21 + 4 + 3 unequal charges on the sphere S² with the Coulomb repulsion 1/r

28 classical particles lie on the unit sphere in ℝ³: 21 of kind A with charge q = 1, 4 of kind B with charge q = 3 and 3 of kind C with charge q = 4. A pair at chord distance r has the energy qq′ times 1/r. Enclose the lowest total energy E₀.

Bounds are rounded outwards (lower ones down, upper ones up). Unless stated otherwise, gaps come from the printed bounds.

With t = x·y = 1 − r²/2, two unit charges have f(t) = 1/(2 − 2t)^(1/2). The zonal polynomials of S² are P₁ = t, P₂ = (3t² − 1)/2, P₃ = (5t³ − 3t)/2, P₄ = (35t⁴ − 30t² + 3)/8, … By the addition theorem, Σ_ij z_i z_j P_k(t_ij) ≥ 0 for any weights z.

First take z = q. Then any h = Σ c_k P_k ≤ f with c₁, c₂, … ≥ 0 gives E₀ ≥ [2025c₀ − 105h(1)]/2, as Σq = 45 and Σq² = 105. That is the Delsarte–Yudin problem for M = 135/7 ≈ 19.286 equal particles. If their low multipoles vanished, a particle's partners would have Σ t^j = M⟨t^j⟩ − 1, with the uniform average ⟨t^j⟩, that is −1, 5.4286, −1, 2.8571, −1, 1.7551, … The best h of degree m touches f at the nodes t of their Gauss or Radau rule, with weights w, and proves 52.5 Σ w f. The table uses the unrounded t and w.
m | t (w) | f(t) | lower bound
1 | −0.055 (18.29) | 0.6885 | 660
2 | −1 (4.53), 0.256 (13.76) | 0.5000, 0.8199 | 711.0
3 | −0.608 (8.96), 0.477 (9.32) | 0.5577, 0.9776 | 740.9
4 | −1 (1.95), −0.351 (9.08), 0.570 (7.26) | 0.5000, 0.6084, 1.079 | 752.0
5 | −0.803 (4.69), −0.116 (7.75), 0.627 (5.84) | 0.5266, 0.6694, 1.158 | 757.3
6 | −1 (0.92), −0.666 (5.11), −0.020 (6.87), 0.644 (5.38) | 0.5000, 0.5478, 0.7003, 1.185 | 758.56

A single h touches f at the same t for all pairs, whatever their charges. Instead give pairs of the kinds a and b their own h_ab = c_ab + Σ G_k[a, b] P_k ≤ f. If the matrices G_k are positive semidefinite, each multipole term T_k = ½ Σ_ij q_i q_j G_k[a_i, a_j] P_k(t_ij) is nonnegative, and E is a constant plus Σ_pairs qq′(f − h_ab) + Σ T_k. A certificate of degree 3, checked in interval arithmetic, is
h_AA = 0.8247 + 0.568 P₁ + 0.321 P₂ + 0.169 P₃
h_AB = 0.8223 + 0.532 P₁ + 0.28 P₂ + 0.122 P₃
h_AC = 0.8196 + 0.516 P₁ + 0.262 P₂ + 0.105 P₃
h_BB = 0.8159 + 0.5 P₁ + 0.246 P₂ + 0.089 P₃
h_BC = 0.8118 + 0.484 P₁ + 0.229 P₂ + 0.076 P₃
h_CC = 0.8074 + 0.47 P₁ + 0.214 P₂ + 0.066 P₃
The G_k pass an exact positivity test, with determinants 9.3×10⁻⁷, 1.9×10⁻⁸, 1.1×10⁻⁷. The constant is qq′c_ab for each pair, less ½q² Σ_k G_k[a, a] for each particle:
E₀ ≥ 210 × 0.8247 + 252 × 0.8223 + 252 × 0.8196 + 54 × 0.8159 + 144 × 0.8118 + 48 × 0.8074 − 10.5 × 1.058 − 18 × 0.835 − 24 × 0.75 = 742.5198.

Semidefinite programs give the best certificates. The middle columns are the dual optimum's nearest shell with at least 0.05 partners, as t (partners), and are uncertified.
degree | A around A | A around B | A around C | B around B | B around C | C around C | lower bound | seconds
1 | 0.007 (20) | −0.04 (21) | −0.064 (21) | −0.088 (3) | −0.113 (4) | −0.139 (2) | 661 | 0.06
2 | 0.34 (15.82) | 0.276 (15.23) | 0.242 (14.82) | 0.206 (2.69) | 0.169 (2.81) | 0.131 (2) | 712.0 | 0.1
3 | 0.579 (10.94) | 0.498 (9.23) | 0.455 (10.58) | 0.408 (2.54) | 0.36 (1.72) | 0.309 (1.49) | 743.0 | 0.2
6 | 0.798 (5.08) | 0.675 (5.18) | 0.602 (7.17) | 0.531 (1.28) | 0.445 (1.96) | 0.351 (0.44) | 765.23 | 0.3
9 | 0.828 (2.79) | 0.707 (6.1) | 0.659 (8.04) | 0.532 (1.29) | 0.005 (2.4) | −0.024 (1.93) | 767.770 | 0.5
15 | 0.828 (2.64) | 0.713 (6.31) | 0.663 (7.82) | 0.553 (0.77) | 0.044 (3.26) | −0.019 (1.35) | 767.917 | 0.9
24 | 0.828 (2.65) | 0.713 (6.3) | 0.663 (7.81) | 0.553 (0.77) | 0.045 (3.24) | −0.019 (1.35) | 767.919 | 2.1

The best of 800 numerical descents (point group C1) has its nearest pairs in these ranges (up to four in a row).
pairs | t (partners) | energy of all such pairs
A around A | 0.87 to 0.75 (2.95), 0.57 to 0.37 (3.33), 0.29 to −0.9 (13.14), −0.99 to −1 (0.57) | 176.104
A around B | 0.75 to 0.67 (5.5), 0.45 (0.25), 0.36 to 0.15 (4.25), −0.08 to −0.34 (4.5) | 208.112
A around C | 0.68 to 0.6 (7.33), 0.28 to 0.13 (4), −0.15 to −0.17 (0.67), −0.23 to −0.4 (3) | 212.023
B around B | 0.59 to 0.56 (1), 0.05 (0.5), −0.03 (0.5), −0.79 to −0.81 (1) | 41.930
B around C | 0.53 (0.33), 0.08 to −0.01 (2.33), −0.48 (0.33), −0.6 to −0.61 (0.67) | 99.310
C around C | −0.02 to −0.04 (1.33), −0.83 (0.67) | 30.674
So 767.919 ≤ E₀ ≤ 768.153. Relative to the correlation energy (the 191.8 saved over random positions), the gap is 5.0% with a single h of degree 6, and with matrices 56% at degree 1, 29% at 2, 13% at 3, 1.5% at 6, 0.20% at 9, 0.12% at 15 and 0.12% at 24.

From unrounded values, the last gap comes from f − h on AA pairs (18%), f − h on AB pairs (15%), T₃ (10%), f − h on AC pairs (7%) and other terms, each no larger (50% in all). In the degree-24 certificate, the top eigenvectors of G₁, G₂, …, times the charges, weight a C 3.43, 2.89, 2.26, 1.58, 0.86, 0.14, −0.56, −1.21 times as much as an A, against the charge ratio 4.